Three-index conditions on a few orbitals: singlet SiC at 3.3 Å, (8e, 8o)

The bond is stretched from 1.64 to 3.3 Å. H is the Coulomb Hamiltonian of 8 electrons in the 8 natural orbitals of a ¹A₁ CASSCF/def2-TZVP solution, with 6 inner orbitals (4 a₁, 1 b₁, 1 b₂) kept full. This finite model is defined by its integrals in double precision, and its lower bounds say nothing about the continuum.

Orbitals (C2v labels; main atomic weights):
1 (a₁): σ; Si 3s 78%, C 2s 22%
2 (a₁): σ*; C 2s 77%, Si 3s 22%
3 (a₁): σ; C 2p 52%, Si 3p 47%
4 (b₁): π; C 2p 50%, Si 3p 49%
5 (b₁): π*; Si 3p 50%, C 2p 50%
6 (a₁): σ*; Si 3p 52%, C 2p 47%
7 (b₂): π; C 2p 75%, Si 3p 20%
8 (b₂): π*; Si 3p 69%, C 2p 23%

The determinant Φ with occupations |22220000⟩ lies at −326.3090 hartree. E is H's lowest singlet eigenvalue, in millihartree (mEh) from there, and −E will be called the correlation energy. On which orbitals must T1 and T2′ be imposed to mend the DQG lower bound?

Energy bounds are rounded outwards (lower ones down, upper ones up). The gaps and percentages that follow come from the printed numbers.

⟨H⟩ is linear in the one- and two-electron density matrices (the moments), so its minimum under conditions that every state obeys is a lower bound, here certified in interval arithmetic. The minimizing moments are called the optimum. With annihilators a, occupations n = a†a and their total N, ⟨B†B⟩ ≥ 0 for any linear combination B of monomials aa (D), a†a† (Q) or a†a (G). For aaa (T1) or a†aa (T2), the three-electron terms cancel in ⟨B†B + BB†⟩ ≥ 0. T2′ is ⟨B†B + CC†⟩ ≥ 0, where C is of type a†aa and B adds single annihilators to it. The moments are spin-invariant, and obey the sum rules ⟨X(N − 8)⟩ = ⟨XS_z⟩ = 0 for X = 1 or a†a.

Full CI (492 ¹A₁ functions) gives a state Ψ with the leading weights |22220000⟩ 0.393, |22202000⟩ 0.238, |22111100⟩ 0.139, |22020200⟩ 0.097, |22002200⟩ 0.082, |20220020⟩ 0.0038 and occupations 1.957, 1.950, 1.470, 1.179, 0.821, 0.523, 0.050, 0.049. With such a weight, Φ may lie well above the Hartree–Fock determinant, which would make relative gaps look smaller. Another singlet lies only about 32 mEh higher, so an optimum may resemble a mixture of states more than Ψ. Ψ proves E ≤ −263.969 and is numerically exact, so a lower bound's gap to that is its own slack. DQG gives E ≥ −282.65 in 0.2 s, a gap of 18.681 mEh, or 7.1% of the correlation energy.

Restricted to k orbitals, T1 and T2′ are matrices with one row for each operator, or k(2k² − k + 1) spin-adapted rows. The DQG optimum, with (uncertified) occupations 1.911, 1.908, 1.491, 1.182, 0.806, 0.467, 0.127, 0.108, violates them by over 10⁻⁵ on 7 of the 28 pairs, 44 of the 56 triples and 70 of the 70 quadruples of orbitals. An eigenvalue is the least value of a condition's mean square over B with coefficients of norm 1. Each line below adds the conditions on one of the most violated sets to DQG, or on all sets of a size at once, as separate matrices.
orbitals | rows | lowest eigenvalue | E ≥ | DQG gap closed
{5,6} | 14 | −0.011 | −282.52 | 0.7%
{3,4} | 14 | −0.0089 | −282.59 | 0.3%
{2,3,6} | 48 | −0.019 | −282.36 | 1.6%
{3,6,7} | 48 | −0.017 | −282.60 | 0.3%
{4,5,6} | 48 | −0.016 | −282.32 | 1.8%
{3,4,5,6} | 116 | −0.071 | −281.11 | 8.2%
{4,5,7,8} | 116 | −0.045 | −281.11 | 8.2%
{1,2,3,6} | 116 | −0.031 | −277.77 | 26%
{3,6,7,8} | 116 | −0.029 | −281.89 | 4.1%
all pairs | 392 | – | −282.48 | 0.9%
all triples | 2688 | – | −281.78 | 4.7%
all quadruples | 8120 | – | −272.12 | 56%

Now grow the best of those quadruples, 1 [σ], 2 [σ*], 3 [σ] and 6 [σ*], by adding each time the orbital that exposes the lowest eigenvalue. The DQG optimum violates T1 on the set. Take B₁ = a₆↓a₆↑a₃↑ and B₂ = a₆↑a₃↑a₂↓ (braces are anticommutators).
rounded mean of | Ψ | DQG
{B₁†, B₁} = n₃↑n₆↑n₆↓ + (1−n₃↑)(1−n₆↑)(1−n₆↓) = 1 − n₃↑ − n₆↑ − n₆↓ + n₃↑n₆↑ + n₃↑n₆↓ + n₆↑n₆↓ | 0.005 | 0.006
{B₂†, B₂} = n₂↓n₃↑n₆↑ + (1−n₂↓)(1−n₃↑)(1−n₆↑) | 0.050 | 0.001
{B₁†, B₂} = [n₃↑n₆↑ − (1−n₃↑)(1−n₆↑)]a†₆↓a₂↓ = −(1 − n₃↑ − n₆↑)a†₆↓a₂↓ | 0.001 | 0.017
In the last column the cross term's size exceeds the Cauchy–Schwarz limit √(0.006×0.001) = 0.002. For B = B₁ − B₂, ⟨B†B + BB†⟩ = 0.006 + 0.001 − 2×0.017 = −0.027, against 0.053 in Ψ.
The DQG optimum violates T2′ on the set. Take B₁ = a†₂↓a₆↑a₃↑ and B₂ = a†₂↓a₂↑a₁↑.
rounded mean of | Ψ | DQG
{B₁†, B₁} = (1−n₂↓)n₃↑n₆↑ + n₂↓(1−n₃↑)(1−n₆↑) = n₂↓ − n₂↓n₃↑ − n₂↓n₆↑ + n₃↑n₆↑ | 0.052 | 0.033
{B₂†, B₂} = n₁↑n₂↑(1−n₂↓) + (1−n₁↑)(1−n₂↑)n₂↓ | 0.002 | 0.001
{B₁†, B₂} = [(1−n₂↓) + n₂↓]a†₃↑a†₆↑a₂↑a₁↑ = a†₃↑a†₆↑a₂↑a₁↑ | 0.001 | 0.017
In the last column the cross term's size exceeds the Cauchy–Schwarz limit √(0.033×0.001) = 0.006. For B = B₁ − 2B₂, ⟨B†B + BB†⟩ = 0.033 + 4×0.001 − 4×0.017 = −0.031, against 0.056 in Ψ. With 116 rows on {1,2,3,6} (0.3 s), E ≥ −277.77: 26% of the DQG gap is closed.

Adding orbital 4, 5, 7 or 8 would expose an eigenvalue of −0.0057, −0.013, −0.012 or −0.0092, so 5 [π*] is next. The previous optimum violates T1 on the enlarged set. Take B₁ = a₆↑a₅↑a₁↑ and B₂ = a₆↑a₅↑a₃↑.
rounded mean of | Ψ | optimum
{B₁†, B₁} = n₁↑n₅↑n₆↑ + (1−n₁↑)(1−n₅↑)(1−n₆↑) = 1 − n₁↑ − n₅↑ − n₆↑ + n₁↑n₅↑ + n₁↑n₆↑ + n₅↑n₆↑ | 0.0999 | 0.0861
{B₂†, B₂} = n₃↑n₅↑n₆↑ + (1−n₃↑)(1−n₅↑)(1−n₆↑) | 0.0031 | 0.0001
{B₁†, B₂} = [n₅↑n₆↑ − (1−n₅↑)(1−n₆↑)]a†₁↑a₃↑ = −(1 − n₅↑ − n₆↑)a†₁↑a₃↑ | 0.0065 | 0.0074
In the last column the cross term's size exceeds the Cauchy–Schwarz limit √(0.0861×0.0001) = 0.0029. For B = B₁ − 8B₂, ⟨B†B + BB†⟩ = 0.0861 + 64×0.0001 − 16×0.0074 = −0.0259, against 0.1943 in Ψ.
The previous optimum violates T2′ on the enlarged set. For B = a†₆↓a₆↑a₅↑, {B†, B} = n₅↑n₆↑(1−n₆↓) + (1−n₅↑)(1−n₆↑)n₆↓ = n₆↓ + n₅↑n₆↑ − n₅↑n₆↓ − n₆↑n₆↓ has the mean 0.016 in Ψ, but −0.010 in that optimum. With 230 rows on {1,2,3,5,6} (0.4 s), E ≥ −277.55: 27% of the DQG gap is closed.

Adding orbital 4, 7 or 8 would expose an eigenvalue of −0.082, −0.0099 or −0.0088, so 4 [π] is next. The previous optimum violates T1 on the enlarged set. Take B₁ = a₅↑a₃↓a₃↑ and B₂ = a₆↑a₄↓a₃↑.
rounded mean of | Ψ | optimum
{B₁†, B₁} = n₃↑n₃↓n₅↑ + (1−n₃↑)(1−n₃↓)(1−n₅↑) = 1 − n₃↑ − n₃↓ − n₅↑ + n₃↑n₃↓ + n₃↑n₅↑ + n₃↓n₅↑ | 0.351 | 0.403
{B₂†, B₂} = n₃↑n₄↓n₆↑ + (1−n₃↑)(1−n₄↓)(1−n₆↑) | 0.098 | 0.032
{B₁†, B₂} = [n₃↑ + (1−n₃↑)]a†₃↓a†₅↑a₆↑a₄↓ = a†₃↓a†₅↑a₆↑a₄↓ | 0.179 | 0.142
In the last column the cross term's size exceeds the Cauchy–Schwarz limit √(0.403×0.032) = 0.114. For B = B₁ − 3B₂, ⟨B†B + BB†⟩ = 0.403 + 9×0.032 − 6×0.142 = −0.161, against 0.159 in Ψ.
The previous optimum violates T2′ on the enlarged set. Take B₁ = a†₄↓a₅↑a₃↑ and B₂ = a†₃↓a₆↑a₃↑.
rounded mean of | Ψ | optimum
{B₁†, B₁} = n₃↑(1−n₄↓)n₅↑ + (1−n₃↑)n₄↓(1−n₅↑) = n₄↓ − n₃↑n₄↓ + n₃↑n₅↑ − n₄↓n₅↑ | 0.354 | 0.401
{B₂†, B₂} = n₃↑(1−n₃↓)n₆↑ + (1−n₃↑)n₃↓(1−n₆↑) | 0.099 | 0.025
{B₁†, B₂} = −[n₃↑ + (1−n₃↑)]a†₃↓a†₅↑a₆↑a₄↓ = −a†₃↓a†₅↑a₆↑a₄↓ | −0.179 | −0.142
In the last column the cross term's size exceeds the Cauchy–Schwarz limit √(0.401×0.025) = 0.100. For B = B₁ + 3B₂, ⟨B†B + BB†⟩ = 0.401 + 9×0.025 − 6×0.142 = −0.226, against 0.171 in Ψ. With 402 rows on {1,2,3,4,5,6} (0.9 s), E ≥ −270.02: 68% of the DQG gap is closed.

Adding orbital 7 or 8 would expose an eigenvalue of −0.013 or −0.013, so 7 [π] is next. With 644 rows on {1,2,3,4,5,6,7} (1 s), E ≥ −269.57: 70% of the DQG gap is closed.

Orbital 8 [π*] comes last. With 968 rows on {1,2,3,4,5,6,7,8} (2.6 s), E ≥ −265.094: 94% of the DQG gap is closed, and 1.125 mEh (0.43% of the correlation energy) is left.

Leaving one orbital out loses part of the full gain, from DQG to T1 and T2′ on all orbitals:
orbital | occupation in Ψ | E ≥ | share of the full gain lost
1 [σ] | 1.957 | −276.53 | 65%
2 [σ*] | 1.950 | −277.47 | 70%
3 [σ] | 1.470 | −273.69 | 49%
4 [π] | 1.179 | −274.25 | 52%
5 [π*] | 0.821 | −274.22 | 52%
6 [σ*] | 0.523 | −273.27 | 47%
7 [π] | 0.050 | −269.65 | 26%
8 [π*] | 0.049 | −269.57 | 25%

So 6 of the 8 orbitals, with 42% of the rows, bring 72% of what all 8 gain.